A moment bootstrap for the ionic t–V model on a two-dimensional net with triangles, pentagons and four sites per cell at n = 1/2

Spinless fermions move on an infinite two-dimensional lattice with sites A, B, C and D in each cell. Each cell's bonds, with the far end's cell offset in brackets, are of five types:
  α: A–D, A–C(1,0)
  β: B–C, B–D
  γ: C–D
  δ: C–D(0,1)
  ζ: C–D(1,1)
Coordination numbers are 2 for A and B, and 5 for C and D.

  H = Σ_bonds [−t T_ij + V q_i q_j] + Σ_sites ε q_i,

with T_ij = c†_i c_j + h.c. and q_i = n_i − ½. Here t = 1 and V = 2; ε = −0.5 on A; ε = 0.5 on B, C and D. There are n = 1/2 fermions per site, or 2 per cell, and e is the ground-state energy per site. Which families of operators raise the lower bound on e most?

Bounds on e are rounded outwards (lower ones down, upper ones up), and a tiny safety margin can shift even round values. Gaps and percentages come from the rounded bounds.

For any operators O_a, the matrix ⟨O_a† O_b⟩ is positive semidefinite. The expectation values (moments) of a ground state averaged over the symmetries of H obey this. So the least energy of all symmetric moments that do, and that have the given density, is a lower bound, which a sum of squares certifies. Sites are named by position, so B10 is site B of cell (1,0). The equations of motion
  [c(A00), H] = −0.5 c(A00) − [c(D00) + c(C10)] + 2 [q(D00) + q(C10)] c(A00),
  [c(B00), H] = 0.5 c(B00) − [c(C00) + c(D00)] + 2 [q(C00) + q(D00)] c(B00),
  [c(C10), H] = −[c(A00) + c(B10) + c(D10) + c(D11) + c(D21)] + 0.5 c(C10) + 2 [q(A00) + q(B10) + q(D10) + q(D11) + q(D21)] c(C10)
suggest which O to try.

Positive density matrices on single bonds, kept throughout, give e ≥ −2.6251. At that optimum the amplitudes g = ⟨c†_i c_j⟩ around site C have Σg² = 5 × 0.500² ≈ 1.250, above Pauli's limit ⟨n⟩(1 − ⟨n⟩) = 0.500 × 0.500 ≈ 0.250. Operators are taken from windows: those of radius 0 to 2, counted in bonds, around the sites A00 D00 hold 2, 7 and 20 sites. Taking as O every c_i and c†_i in the largest window gives −1.6610. With windows of radius 0, 1 and 2 this bound is −2.6251, −1.7036 and −1.6610.

Upper bounds come from trial states. Uncorrelated sites, filled at random so as to minimize just the on-site terms, have energy −5/36. A Hartree–Fock state in a doubled cell (densities that differ by up to 0.58 on equivalent sites) gives e ≤ −1.0266. Separate strips holding 19/21 of the bonds, in matrix-product states of bond dimension 50, give e ≤ −1.0108. A gap is the distance from a lower bound to −1.0266, relative to the energy −5/36 + 1.0266 ≈ 0.8877 gained over the uncorrelated sites.

Each round now tries every remaining family and keeps the best. One-site operators fill the window of radius 2, and the others that of radius 1, which has 7 bonds. Here a pair i, j is a bond; a triple i, j, k is any three connected sites; l is two bonds from i. Adjoints are included. The 5-site ρ is the density matrix of the sites A00 B00 C00 D00 D11 and A00 B10 C10 D10 D11. A ground state also has ⟨[H, O]⟩ = 0, which is tried for number-conserving O of low degree whose equation needs no new moments. Trials above a size limit were skipped. Each entry is the rise of the rounded lower bound, in percent of the distance 0.6344 from −1.6610 to the upper bound, and 0 stands for anything under 0.05.
family | new moments at first | round 1 | round 2 | round 3 | round 4 | round 5 | round 6
{n_i, c†_i c_j} | 185 | 67.9 | 5.1 | 0.2 | 0.1 | kept | kept
c_i c_j | 20 | 30.6 | 0 | 0 | 0 | 0 | 0
q_i c_j | 228 | 79.3 | kept | kept | kept | kept | kept
q_i q_j | 18 | 39.4 | 0.7 | 0 | 0 | 0 | not tried
c†_i c_j c_k | 610 | 0 | 3.8 | 1.0 | not tried | not tried | not tried
q_i q_j c_k | 730 | 77.3 | 5.9 | 1.1 | kept | kept | kept
c_i c_j c_k | 145 | 39.4 | 0.9 | 0.2 | 0 | 0 | not tried
c†_i c_l | 97 | 0 | 0.4 | 0 | 0 | 0.1 | kept
c_i c_l | 76 | 0 | 0 | 0 | 0 | 0 | 0
q_i c_l | 472 | 11.3 | 7.5 | kept | kept | kept | kept
5-site ρ | 212 | 63.6 | 3.5 | 0.3 | 0 | 0 | not tried
⟨[H, O]⟩ = 0 | 0 | no equations | 0.2 | 0.1 | 0.1 | 0.1 | 0.1
Once q_i c_j is in, the gain from c†_i c_j c_k grows from 0% to 3.8%. Most of what q_i q_j c_k offered in round 1 is also supplied by q_i c_j. Most of what {n_i, c†_i c_j} offered in round 1 is also supplied by q_i c_j.

In the ladder each row adds to those above it. The last columns are some uncertified means at one optimum. Sums and limits use their unrounded values.
added | moments | largest matrix | seconds for this solve alone | lower bound | gap | T_ij on α | T_ij on β | T_ij on γ | T_ij on δ | T_ij on ζ | Σg² | Pauli's limit
bonds only | 13 | 2 | <0.1 | −2.6251 | 180% | 1.000 | 1.000 | 1.000 | 1.000 | 1.000 | 1.250 | 0.250
c_i | 79 | 20 | <0.1 | −1.6610 | 71% | 0.569 | 0.519 | 0.272 | 0.344 | 0.351 | 0.227 | 0.250
q_i c_j | 307 | 34 | <0.1 | −1.1582 | 15% | 0.482 | 0.492 | 0.264 | 0.302 | 0.305 | 0.182 | 0.249
q_i c_l | 764 | 58 | 0.4 | −1.1108 | 9.5% | 0.496 | 0.509 | 0.271 | 0.288 | 0.285 | 0.186 | 0.248
q_i q_j c_k | 1336 | 91 | 2 | −1.1036 | 8.7% | 0.499 | 0.522 | 0.274 | 0.292 | 0.290 | 0.191 | 0.248
{n_i, c†_i c_j} | 1431 | 91 | 2 | −1.1029 | 8.6% | 0.501 | 0.522 | 0.276 | 0.291 | 0.290 | 0.192 | 0.248
c†_i c_l | 1579 | 91 | 2 | −1.1021 | 8.5% | 0.501 | 0.521 | 0.277 | 0.290 | 0.291 | 0.192 | 0.248
⟨[H, O]⟩ = 0 | 1579 | 91 | 2 | −1.1014 | 8.4% | 0.498 | 0.526 | 0.273 | 0.287 | 0.292 | 0.191 | 0.248

From the bound −1.1014 after round 6, leaving out c_i costs 0.0301; q_i c_j costs 0.0169; q_i c_l costs 0.0069; q_i q_j c_k costs 0.0059; {n_i, c†_i c_j} costs 0.0017; c†_i c_l costs 0.0010; ⟨[H, O]⟩ = 0 costs 0.0007.

The gap 0.0748 of the best bound splits among the terms of H by the difference of their uncertified means:
term | coefficient per site | mean in the bound | in the best trial state | part of the gap
q_i on A | −0.125 | 0.1814 | 0.1205 | 0.0076
q_i on B | 0.125 | −0.0836 | −0.0704 | 0.0017
q_i on C and D | 0.25 | −0.0489 | −0.0251 | 0.0060
T_ij on α bonds | −0.5 | 0.4976 | 0.4875 | 0.0051
q_i q_j on α bonds | 1 | −0.1315 | −0.1263 | 0.0052
T_ij on β bonds | −0.5 | 0.5258 | 0.5093 | 0.0083
q_i q_j on β bonds | 1 | −0.1162 | −0.1284 | −0.0122
T_ij on γ bonds | −0.25 | 0.2730 | 0.1949 | 0.0195
q_i q_j on γ bonds | 0.5 | −0.0020 | 0.0400 | 0.0210
T_ij on δ bonds | −0.25 | 0.2866 | 0.2893 | −0.0007
q_i q_j on δ bonds | 0.5 | −0.0814 | −0.0700 | 0.0057
T_ij on ζ bonds | −0.25 | 0.2918 | 0.2893 | 0.0006
q_i q_j on ζ bonds | 0.5 | −0.0840 | −0.0700 | 0.0070

Result: −1.1014 ≤ e ≤ −1.0266, a gap of 8.4%.